A lower bound worked in full for HPF⁺ with F–P–H at 120°, (4e, 3o)

The model geometry is Cs, with these bond lengths in Å: P–F 1.55; P–H 1.44. Angle: H–P–F 97°. From there the angle F–P–H is set to 120°. H is the Coulomb Hamiltonian of 4 electrons in the 3 natural orbitals of a ¹A′ CASSCF/cc-pVDZ solution, with 10 inner orbitals (9 a′, 1 a″) kept full.

Orbitals (Cs labels; main atomic weights):
1 (a″): F 2pπ
2 (a′): on P; P 3s 54%, P 3p 38%
3 (a″): P 3pπ

With E_pq = Σ_σ a†_pσ a_qσ, and leaving out the constant energy of the nuclei and inner orbitals, H = Σ h_pq E_pq + ½ Σ (pq|rs)(E_pq E_rs − δ_qr E_ps). The integrals below, rounded to whole millihartrees (mEh), define this finite model, whose lower bounds say nothing about the continuum. Those not related to them by permutation symmetry are zero.
h₁₁ = −2386, h₂₂ = −1912, h₃₃ = −1664, h₁₃ = −57
(11|11) = 817, (22|22) = 532, (33|33) = 514, (11|22) = 295, (11|33) = 320, (22|33) = 492
(12|12) = 5, (13|13) = 34, (23|23) = 116
(11|13) = 109, (12|23) = −17, (13|22) = −34, (13|33) = −36

Enclose its lowest singlet energy E by a trial state and a certificate short enough to check.

Energy bounds are rounded outwards (lower ones down, upper ones up), and floors on eigenvalues are rounded down. Gaps come from the printed energies.

The determinant Φ with occupations |220⟩ has E₀ = 2h₁₁ + 2h₂₂ + (11|11) + (22|22) + 4(11|22) − 2(12|12) = −6077. These orthogonal functions have its spin:
E₃₂²Φ/2, with coupling to Φ (23|23) = 116, lies −2h₂₂ + 2h₃₃ − (22|22) + (33|33) − 4(11|22) + 4(11|33) + 2(12|12) − 2(13|13) = 520 above it
E₃₁²Φ/2, with coupling to Φ (13|13) = 34, lies −2h₁₁ + 2h₃₃ − (11|11) + (33|33) − 4(11|22) + 4(22|33) + 2(12|12) − 2(23|23) = 1707 above it
On Φ and these, H − E₀ has the lower triangle [0; 116, 520; 34, 5, 1707]. The coefficients 1, −0.21, −0.02 give E ≤ −6077 − 26.4232/1.0445 ≤ −6102.29. Full CI, which is numerically exact, gives E ≤ −6102.302, so the correlation energy E₀ − E is 25.302 mEh.

On 4 electrons, H is a sum over pairs of K = (h + h′)/3 + v, where h and h′ act on the pair's two electrons and v is their repulsion. A singlet has on average 3 singlet and 3 triplet pairs. Each costs at least K's lowest eigenvalue for its spin (the D condition). The normalized pair 11 has 2×(−2386)/3 + 817 = −773.7, and 12 has (−2386 − 1912)/3 + 295 ± 5. Here are K's blocks, as rounded lower triangles, each with a floor on its eigenvalues that was proved by exact elimination.
Singlet 11, 13, 22, 33: [−773.7; 127.3, −996.0; 5.0, −24.0, −742.7; 34.0, −77.8, 116.0, −595.3] ≥ −1069.1
Singlet 12, 23: [−1132.7; −70.0, −584.0] ≥ −1141.5
Triplet 12, 23: [−1142.7; 36.0, −816.0] ≥ −1146.7
Triplet 13: −1064.0
So E ≥ −3×1141.5 − 3×1146.7 = −6864.6, a gap of 3013% of the correlation energy.

Holes give the Q condition. The full shell has the Fock elements F₁₁ = −2386 + 817 + 2×295 − 5 + 2×320 − 34 = −378, F₂₂ = −1912 + 532 + 2×295 − 5 + 2×492 − 116 = 73, F₃₃ = −1664 + 514 + 2×320 − 34 + 2×492 − 116 = 324 and F₁₃ = −35, and the energy tr(h + F) = −5943. Its 2 holes have −F for h and the same repulsion, and form one singlet pair.
Singlet 11, 13, 22, 33: [1573.00; 203.65, 408.00; 5.00, −24.04, 386.00; 34.00, −1.41, 116.00, −134.00] ≥ −159.31
Singlet 12, 23: [605.00; −16.00, 211.00] ≥ 210.35
So E ≥ −5943 − 159.31 = −6102.31, which is exact but for rounding, since any state of one pair is allowed.